Quantum bond vibrations in a C₁₆H₁₂ skeleton with one four-membered ring, one six-membered ring and one seven-membered ring

In a Su–Schrieffer–Heeger model without Coulomb terms, 16 π electrons in all, each of spin ½, move on 16 carbon atoms, bonded along 1–2–3–4–5–6–7–8–9–10–3, 4–15–16, 5–8, 7–14–13–12–11–9. The one-electron matrix h has −t on each of the 18 bonds, and each t is the coordinate of its own untruncated oscillator, with the potential (t − 1)²/κ and the quantum ω. In units of an unstrained bond's hopping, κ = 0.4 and ω = 0.05. Enclose the ground energy E, counted from the free oscillators' zero-point energy.

Bounds are rounded outwards (lower ones down, upper ones up), and both terms of a bond's energy are rounded so as to lower it. The tables' gaps come from the printed numbers.

At t = 1, det(x + h) = x¹⁶ − 18x¹⁴ + 125x¹² − 431x¹⁰ − 2x⁹ + 785x⁸ + 14x⁷ − 739x⁶ − 30x⁵ + 325x⁴ + 22x³ − 53x² − 6x + 1. The occupied Hückel levels are −2.556, −1.957, −1.746, −1.419, −1.290, −0.734, −0.640, −0.095, which before rounding give −20.873. A Lewis structure that doubles 1–2, 3–4, 5–8, 6–7, 9–10, 11–12, 13–14, 15–16, at t = 1.4, gives E ≤ −8·2.4 = −19.2.

At any geometry the electrons' energy is at least −tr|X|, with X = h − μ, and tr|X| ≤ tr(A + XA⁻¹X)/2 for every matrix A > 0. That is quadratic in the t's, so H lies above a set of softened harmonic oscillators. For μ = 0 and a diagonal A, each atom adds −A/2. A bond gains −ct², with c the mean of 1/A on its two atoms, and its ground energy is −c/(1 − κc) + (ω/2)(√(1 − κc) − 1).
A = 1.9, as in McClelland's bound, gives E ≥ −16·0.95 − 18(0.6667 + 0.0028) = −27.251. Better, take A = 1.4 on the two atoms with one bond, 1.8 on the eight atoms with two bonds and 2.2 on the six atoms with three bonds:
two bonds of type 1–2: c = 40/63, 1 − κc = 47/63, energy −0.8511 − 0.0035
three bonds of type 2–2: c = 5/9, 1 − κc = 7/9, energy −0.7143 − 0.003
eight bonds of type 2–3: c = 50/99, 1 − κc = 79/99, energy −0.633 − 0.0027
five bonds of type 3–3: c = 5/11, 1 − κc = 9/11, energy −0.5556 − 0.0024
So E ≥ −(2·1.4 + 8·1.8 + 6·2.2)/2 − 2·0.8546 − 3·0.7173 − 8·0.6357 − 5·0.558 = −26.9367.

From above, relaxing the bonds to t = 1 + κp, with p the bond order, moves the levels to −3.09, −2.39, −2.14, −1.77, −1.66, −0.94, −0.88, −0.23, at an elastic cost of 2.690. From the unrounded levels, that determinant gives E ≤ −23.518, and mixing in states with one phonon and one electron–hole pair gives E ≤ −23.539 (40 ms). The unrounded levels' HOMO–LUMO gap goes from 0.341 to 0.607. The tables give upper minus lower bound relative to the upper bound's gain over Hückel, here 2.666. The choice A = |X|, with μ at the Fermi level, makes the inequality exact at one geometry. At the relaxed one its diagonal is 1.26, 1.70, 1.92, 1.86, 1.82, 1.33, 1.82, 1.71, 1.96, 1.53, 1.54, 1.64, 1.59, 1.59, 1.70, 1.24. The first two rows are worked above, and each later bound is a separate certificate with a full matrix A.
A | E ≥ | gap
a number | −27.251 | 139%
by number of bonds | −26.9367 | 127%
|X| with every t ≈ 1.23 | no bound: the oscillators are unstable | undefined
|X| at the relaxed geometry | −23.624 | 3.2%
optimized (60 ms) | −23.622 | 3.1%

At the relaxed geometry the comparison potential touches the true one and is convex, so for classical nuclei that geometry is the global minimum (to 10⁻⁶ in energy). The optimized A leaves frequencies of 0.46 to 0.91 times ω. Against the determinant it loses 0.104, 1.8% of that in the potential's minimum and 98.2% in zero-point energy, while the phonon admixture gains 0.021. Uncertified:
bonds | Hückel p | relaxed t | mean t in the lower bound
1–2 | 0.90 | 1.37 | 1.37
2–3 | 0.43 | 1.15 | 1.15
3–4 | 0.47 | 1.19 | 1.19
3–10 | 0.69 | 1.28 | 1.28
4–5 | 0.63 | 1.26 | 1.26
4–15 | 0.45 | 1.16 | 1.16
5–6 | 0.37 | 1.12 | 1.13
5–8 | 0.51 | 1.21 | 1.21
6–7 | 0.66 | 1.30 | 1.29
7–8 | 0.28 | 1.08 | 1.09
7–14, 12–13 | 0.56 | 1.20 | 1.21
8–9 | 0.62 | 1.26 | 1.26
9–10 | 0.52 | 1.21 | 1.21
9–11 | 0.48 | 1.17 | 1.18
11–12 | 0.73 | 1.31 | 1.31
13–14 | 0.70 | 1.30 | 1.30
15–16 | 0.88 | 1.36 | 1.36

one change | range of relaxed t | E ≥, relaxed A | E ≥, optimized A | E ≤ | gap
ω = 0.03 | as above | −23.582 | −23.582 | −23.531 | 1.9%
ω = 0.3 | as above | −24.149 | −24.093 | −23.628 | 17%
ω = 0.5 | as above | −24.569 | −24.434 | −23.685 | 27%
ω = 1 | as above | −25.619 | −25.206 | −23.796 | 48%
κ = 0.1 | 1.03 to 1.09 | −21.558 | −21.558 | −21.533 | 3.8%
κ = 0.2 | 1.05 to 1.18 | −22.245 | −22.244 | −22.197 | 3.5%
κ = 0.3 | 1.07 to 1.27 | −22.933 | −22.932 | −22.866 | 3.3%
κ = 1.2 | 1.16 to 2.14 | unstable | −29.281 | −29.096 | 2.2%
κ = 1.5 | 1.18 to 2.44 | unstable | −31.462 | −31.244 | 2.1%